One biased qubit and two modes with rotating-wave and transverse coupling

With Pauli matrices X, Y, Z and untruncated oscillators a and b, in units of a's quantum,
H = 0.1X + 0.25Z + a†a + 0.5b†b + [(0.8X − 0.8iY)a† + h.c.] + 0.4X(b + b†).
Bound the ground energy E from below, by sums of squares and by constraints on the ground state's moments.

Bounds are rounded outwards (lower ones down, upper ones up). Gaps and percentages come from the printed numbers, unless stated otherwise.

H is real. A Ritz state with up to 12 quanta gives E ≤ −1.2927633, which is S ≈ 1.02 below the uncoupled level at −0.269. Dropping the squares A†A with A = 0.8X − 0.8iY + a and 0.5A†A with A = 0.8X + b leaves −1.6 + 0.1X − 1.03Z, so E ≥ −2.6349, a gap of 1.3 S.

Any other squares A†A may be dropped too, if what remains acts on the qubit alone. Letting A combine a, a†, b, b† and qubit operators of the same symmetry gives −1.8036, closing 62% of that gap. Further terms in A, the best pair first, with the runners-up in brackets:
Za and Za†: −1.3575, 95% closed (in their place, the pair with Zb would reach about −1.6233 and that with Xa −1.7981).
Zb and Zb†: −1.3386, 97% closed (in their place, the pair with Xa would reach about −1.3481 and that with iYa −1.3488).
Xa and Xa†: −1.3258, 98% closed (in their place, the pair with iYa would reach about −1.3258 and that with Xb −1.3281).
Xb and Xb†: −1.3188, 98% closed (in their place, the pair with iYb would reach about −1.3222 and that with iYa −1.3252).

Pruned and rounded, such a certificate is H = R + Σ Qᵢⱼvᵢ†vⱼ, with Q positive semidefinite and given by its lower triangle:
v = (X, iY, Z, a, a†, b, b†, Za, Za†),
Q = [0.8; −0.02, 0.34; 0.03, 0.05, 0.04; 0.3, −0.15, −0.04, 0.37; 0.19, 0.1, 0.04, 0.05, 0.11; 0.3, 0.02, −0.03, −0.05, 0, 0.45; 0.1, 0.02, 0.03, 0, 0.05, 0, 0.05; −0.31, 0.21, −0.03, −0.1, −0.04, −0.05, −0.08, 0.39; 0.24, 0.1, 0.03, 0.04, 0.1, 0.08, 0.05, −0.05, 0.13].
Expanding reproduces H's terms with oscillators, for example:
Xa: 0.3 + 0.19 + 0.21 + 0.1 = 0.8
iYa: 0.31 + 0.24 + 0.15 + 0.1 = 0.8
Xb: 0.3 + 0.1 = 0.4
a†a: 0.37 + 0.11 + 0.39 + 0.13 = 1
b†b: 0.45 + 0.05 = 0.5
a: −0.03 + 0.03 = 0
Za: −0.04 + 0.04 = 0
iYb: −0.02 + 0.02 = 0
Zb: −0.03 + 0.03 = 0
a²: 0.05 − 0.05 = 0
What remains is R = −1.47 + 0.01Z, whose lowest eigenvalue gives E ≥ −1.48. This short version closes 86% of the first gap.

Allowing every A that is linear in the oscillators is the same as minimizing ⟨H⟩ over moments of degree 2 with all ⟨A†A⟩ ≥ 0, and gives −1.3182. An eigenstate also has ⟨[H, O]⟩ = 0, which that optimum violates. Of the most violated cases, these four gain most, with shares from unrounded bounds:
[H, Xb] = −0.4 − 0.5Xb + 0.5iYb + 1.6(Zab − Za†b) has the mean 0.14. Imposed alone, it closes 29% of what is left.
[H, iYb] = −0.4Z + 0.5Xb − 0.5iYb − 0.2Zb − 1.6(Zab + Za†b) − 0.8(Zb² + Zb†b) has the mean −0.22. Imposed alone, it closes 15% of what is left.
[H, Xa] = −0.8 − 0.8Z − Xa + 0.5iYa + 1.6(Za² − Za†a) has the mean 0.17. Imposed alone, it closes 14% of what is left.
[H, iYa] = −0.8 − 0.8Z + 0.5Xa − iYa − 0.2Za − 1.6(Za² + Za†a) − 0.8(Zab + Zb†a) has the mean −0.14. Imposed alone, it closes 5.4% of what is left.
A ground state has ⟨O†[H, O]⟩ ≥ 0 as well, since O cannot lower its energy. The cases that limit the fourth moments are
O = a²: ⟨1.6Xa†²a − 1.6iYa†²a + 2a†²a²⟩ ≤ 0.
O = ab: ⟨0.4Xa†b†a + 0.8Xa†b†b − 0.8iYa†b†b + 1.5a†b†ab⟩ ≤ 0.
O = b²: ⟨0.8Xb†²b + b†²b²⟩ ≤ 0.

In the table O runs over the products whose commutator fits the degree, and ⟨Oᵢ†[H, Oⱼ]⟩ is a positive matrix.
constraints | moments | lower bound | gap/S | time
degree 2: squares | 32 | −1.3182 | 0.025 | 9 ms
and [H, O] | 32 | −1.2995 | 0.0066 | 10 ms
and O†[H, O] | 32 | −1.2995 | 0.0066 | 20 ms
degree 4: squares alone | 145 | −1.3182 | 0.025 | 60 ms
and O†[H, O] for O = a², ab, b² | 145 | −1.2948 | 0.0020 | 40 ms
and [H, O] | 145 | −1.29322 | 4.5e-4 | 50 ms
and O†[H, O] | 145 | −1.2927729 | 9.4e-6 | 0.1 s
Squares of degree 4 alone gain nothing, as their quartic terms cannot cancel. The solver's residuals are bounded with the ground state's ‖aᵏψ‖ ≤ 1.6ᵏ and ‖bᵏψ‖ ≤ 0.8ᵏ, which follow from taking those powers for O. Maximizing ⟨H⟩ under the last row's constraints gives E ≤ −1.2902 with no trial state.

With ⟨H⟩ held below the Ritz bound, the sixth row encloses these moments of the equal mixture of ground states:
moment | first row's optimum (uncertified) | proved
⟨X⟩ | −0.383 | [−0.60, −0.55]
⟨Z⟩ | 0.082 | [0.076, 0.080]
⟨Xa⟩ | −0.663 | [−0.615, −0.607]
⟨iYa⟩ | −0.335 | [−0.350, −0.344]
⟨Xb⟩ | −0.558 | [−0.51, −0.48]
⟨a²⟩ | 0.262 | [0.206, 0.216]
⟨a†a⟩ | 0.563 | [0.510, 0.519]
⟨b†b⟩ | 0.358 | [0.30, 0.33]